Bosons with density-assisted hopping on the square tube at filling 1

Each site of the infinite square tube (four legs, joined by a ring of rungs at every step) holds any number of bosons, n = b†b. A site has 2 leg bonds and 2 rung bonds.
H = −Σ_leg K_ij − ¼ Σ_rung K_ij + Σ u_i, with K_ij = b_i†b_j + 0.2b_i†(n_i + n_j)b_j + h.c. and u = 4n(n − 1).
Bound e, the lowest energy per site at mean density ⟨n⟩ = 1.

Bounds and percentage ranges are rounded outwards (lower ends down, upper ends up). Gaps and other percentages come from the printed numbers.

Anderson's bound writes H as a sum of overlapping cluster Hamiltonians h, each at least its lowest level. Single bonds need no chemical potential here. Each h conserves N = Σ n, so small N can be diagonalized (levels at or near the minimum are rounded down, to certified floors). For the tail of large N, h is bounded by a sum of one-site floors, since K_ij ≤ κ_i + κ_j with κ = 0.8n + 0.4n².
A leg bond has h = −K₁₂ + 0.4(u₁ + u₂). On |1, 1⟩, |2, 0⟩ (symmetrized) it is [0, −2.4; −2.4, 3.2]. For N = 0…2 the lowest levels are 0, −1, −1.2845. For whole n the floor is 1.2n² − 2.4n ≥ 1.2n − 2.4 on each end, so h ≥ 1.2N − 4.8, which is at least −1.2 from N = 3 on.
A rung bond has 1/4 times the h of a leg bond.
So e ≥ −1.2845 − 0.3212 ≥ −1.606.

For the star of bonds around a site, let h be 0.59u − 0.98n at the centre, plus the mean of 0.35u − 0.24n − K over its 2 leg neighbours, plus the mean of 0.06u + 0.08n − 0.25K over its 2 rung neighbours. For N = 0…8 the lowest levels are 0, −1.394, −1.969, −2.252, −2.322, −2.3274, −2.238, −2.063, −1.805, and none is below −1.461 from there to N = 13. For whole n the floor is 1.86n² − 4.34n ≥ 0.3n − 2.78 on the centre, 0.5n² − 1.22n ≥ 0.3n − 1.04 on each of 2 tips and 0.07n² − 0.18n ≥ 0.3n − 0.81 on each of 2 tips, so h ≥ 0.3N − 6.48, which is at least −2.28 from N = 14 on. The stars add up to H with u replaced by u − 1.14n, so e ≥ 1.14 − 2.3274 ≥ −1.188.

Trial states bound e from above. The best Gutzwiller product of one-site states that was found has probabilities P(0), P(1), … ≈ 0.177, 0.656, 0.157, 0.010, <0.001, … with |⟨b⟩| = 0.87. From its unrounded amplitudes, on-site energy 1.5003 and hopping −2.3899 give e ≤ −0.889. Products of clusters of 2 sites, holding 1/2 of the leg bonds, give −0.935. Matrix-product states of bond dimension 2, 4, 8 and 12 give −0.925, −0.968, −0.999 and −1.009.

In the table, a cluster's bonds first have equal weights within a class, each with its share of its ends. Then each u, n and bond gets its own weight. The chemical potential is optimized for every entry. Sectors up to the listed N are certified one by one, on symmetric states, which hold the lowest level by Perron–Frobenius. A double star is a bond and every bond that touches it. 'With all neighbours' adds every adjacent site, and all bonds among them. An asterisk means that the tail's floor is reached, so a higher N could do better. Gaps from the reweighted bounds to −1.009 are relative to T = 2.36, the size of the hopping energy in the matrix-product state.
clusters | sites | N ≤ | states in the largest sector | e ≥ (equal) | e ≥ (reweighted) | gap | seconds
bonds | 2, 2 | 24 | 13 | −1.606 | −1.606 | 25% | 0.1
4-rings | 4, 4 | 8 | 45 | −1.429 | −1.334 | 14% | 0.09
stars | 5 | 14 | 960 | −1.206 | −1.188 | 7.6% | 0.8
two 4-rings on one bond | 6, 6, 6 | 13 | 4284 | −1.250 | −1.165 | 6.6% | 4
double stars | 8, 8 | 17 | 58773 | −1.168* | −1.127* | 5.0% | 67
bonds with all neighbours | 8, 8 | 17 | 88605 | −1.175 | −1.116* | 4.5% | 82
sections 2 sites long | 8 | 14 | 7812 | −1.261 | −1.261 | 11% | 1

For the bonds with all neighbours, leaving the weights of n, of u or of the bonds unoptimized gives −1.140, −1.169 or −1.168. With all weights free, also making equivalent sites agree on every P(n) up to n = 4 gives −1.114. Thus −1.114 ≤ e ≤ −1.009, and the Gutzwiller bound is too high by 5.0% to 9.6% of T.

With the hopping scaled by s, using reweighted two 4-rings on one bond:
s | e ≥ | Gutzwiller e ≤ | its largest |⟨b⟩|
1/4 | −0.057 | 0.000 | 0
1/2 | −0.257 | −0.016 | 0.43
3/4 | −0.633 | −0.350 | 0.77
5/4 | −1.791 | −1.525 | 0.91
As e is concave in s, the true hopping energy at s = 1 is at least (−1.791 + 1.009)/0.25 = −3.128 and at most (−1.009 + 0.257)/0.5 = −1.504.